Gap of a valence-bond solid of spins 3/2, 1 and 2

An infinite chain repeats the sites A, B, C, D, of spins 3/2, 1, 3/2, 2. H = Σhᵢ has P(5/2) on AB, P(5/2) on BC, P(5/2) + (1/2)P(7/2) on CD and P(5/2) + (1/2)P(7/2) on DA, where P(J) projects two neighbours on total spin J. Bound the bulk gap Δ.

All bounds are rounded outwards (lower ones down, upper ones up). The percentage width comes from the printed bounds, as does the percentage after “at least”, which is rounded down.

The ground state Ω has n = 1, 1, 2, 2 spin-½ singlets on AB, BC, CD, DA, which caps J at 3/2, 3/2, 3/2, 3/2, and is unique by the AKLT argument. With x = Sᵢ·Sᵢ₊₁:
AB, BC: J = 1/2, 3/2, 5/2 has x = −5/2, −1, 3/2, so h = (2x + 5)(x + 1)/20
CD, DA: J = 1/2, 3/2, 5/2, 7/2 has x = −9/2, −3, −1/2, 3, so h = −(2x + 9)(x + 3)(16x − 55)/1260

Upper bounds. The single mode ΣuᵢSᵢᶻΩ is orthogonal to Ω. Sᵢᶻ raises a bond's total spin J by at most 1, so the bond costs K|uᵢ − uᵢ₊₁|², with K the product of the top J's probability, the mean squared matrix element and the first penalty. Correlations are ⟨SᵢᶻSⱼᶻ⟩ = (Sᵢ+1)(Sⱼ+1)/3 times −n/(n+2) for each bond between.
bond | J: probability | squared element | K | −n/(n+2)
AB | 1/2: 4/9, 3/2: 5/9 | 3/2 → 5/2: 3/10 | 1/6 | −1/3
BC | 1/2: 4/9, 3/2: 5/9 | 3/2 → 5/2: 3/10 | 1/6 | −1/3
CD | 1/2: 1/2, 3/2: 1/2 | 3/2 → 5/2: 7/10 | 7/20 | −1/2
DA | 1/2: 1/2, 3/2: 1/2 | 3/2 → 5/2: 7/10 | 7/20 | −1/2
For uᵢ = (−1)ⁱ a cell has energy 62/15 and squared norm 120/7, so Δ ≤ 217/900. Optimizing a plane wave that alters Ω's matrix-product tensors on 1, 2, 3, 4 sites (15, 51, 180, 704 parameters, 2 s) gives Δ ≤ 0.241, 0.2124, 0.2102, 0.2099 at a phase per cell of 0. On 3 sites, waves with Sᶻ = 0, 1, 2 give 0.2102, 0.2102, 0.485.

On three sites the penalized spins of the two bonds overlap by 6j symbols. The lowest sectors of h₁ + h₂ with several states in which both bonds can be penalized:
sites | total spin | bond spins | overlaps | least nonzero level
ABC | 1 | 5/2 × 5/2 | [[1/10]] | 9/10
ABC | 2 | 5/2 × 5/2 | [[3/10]] | 7/10
ABC | 3 | 5/2 × 5/2 | [[3/5]] | 2/5
BCD | 3/2 | 5/2 × 5/2 | [[3/10]] | 7/10
BCD | 5/2 | 5/2 × 5/2,7/2 | [[6√14/35,1/√35]] | 350E³ − 875E² + 551E − 98 = 0, E = 0.3181
BCD | 7/2 | 5/2 × 5/2,7/2 | [[3√105/35,2√70/35]] | 70E² − 175E + 78 = 0, E = 0.5805
CDA | 1 | 5/2 × 5/2 | [[3/10]] | 7/10
CDA | 2 | 5/2,7/2 × 5/2,7/2 | [[47/70,4√3/35], [4√3/35,1/35]] | (350E² − 285E + 49)(350E² − 765E + 294) = 0, E = (57 − √505)/140
CDA | 3 | 5/2,7/2 × 5/2,7/2 | [[23/35,6√10/35], [6√10/35,1/7]] | (35E − 27)(35E² − 78E + 28) = 0, E = (39 − √541)/35
DAB has the same least levels as BCD.
Over all sectors, listed or not, the nonzero levels are at least 2/5 on ABC; 0.3181 on BCD and DAB; 0.2466 on CDA. As H² ≥ Σ(hᵢ + hᵢ₊₁)² − Σhᵢ², and h² is at most its largest weight times h, H² ≥ γH holds with γ, set by CD, equal to 0.3181 + 0.2466 − 1, which is not positive.

Lower bounds. Let εₘ be the least nonzero level of m consecutive terms with open ends. Terms more than 1 apart commute, so their products are ≥ 0, and ‖h‖ ≤ 1. Squaring the block and adding its translates, as Knabe did, then gives Δ ≥ (mεₘ − 1)/(m − 1). Gosset and Mozgunov's weights j(m + 1 − j) on the terms give (28/27)(ε₆ − 3/28) at m = 6. More flexibly, a semidefinite program makes Σᵢⱼhᵢhⱼ/(m − |i − j|) − γΣhᵢ/m + Y⊗1 − 1⊗Y ≥ 0 on the block, where Y acts on the excited states of m − 1 terms, within each total spin. Over all translates Y cancels and only distant products are missing, so H² ≥ γH and Δ ≥ γ.
m | largest matrix | εₘ ≥ | its total spin and sites | Knabe | Gosset–Mozgunov | unknowns in Y | γ | seconds
2 | 4 | 0.2466 | 2, CDA | none | none | 6 | fails (≈ −0.32) | 0.04
3 | 10 | 0.2476 | 1, BCDA | none | none | 61 | 0.134 | 0.2
4 | 36 | 0.2347 | 2, BCDAB | none | 0.0413 | 616 | 0.2034 | 0.6
5 | 128 | 0.2389 | 1/2, ABCDAB | 0.0486 | 0.105 | 7183 | 0.2084 | 61
6 | 451 | 0.2309 | 2, CDABCDA | 0.0770 | 0.128 | – | not run | 1

What mattered at m = 4. Each version of that inequality is limited by a worst block state (uncertified), whose products at distance 0, 1, … add up to about the best γ, in units of its energy. With Y = 0 it has 14, 36, 36, 14% of its energy on successive terms, whereas Y forces equal shares, on average over where the block starts.
version | % of its energy in the leading parts of h | products by distance | γ
Y = 0 | CD(5/2): 34, DA(5/2): 34, AB(5/2): 14, BC(5/2): 14, the rest: 4 | 0.9829, −1.0656, 0.1183, 0.0028 | 0.0383
no products beyond distance 1 | CD(5/2): 28.5, DA(5/2): 28.5, AB(5/2): 20.0, BC(5/2): 20.0, the rest: 3.0 | 0.985, −1.002 | none
full | CD(5/2): 31, DA(5/2): 31, AB(5/2): 18, BC(5/2): 18, the rest: 2 | 0.992, −0.894, 0.101, 0.004 | 0.2034

So 0.2084 ≤ Δ ≤ 0.2099, a width of 0.71% of the upper bound. The bound from the best explicit u above is too high by at least 14%.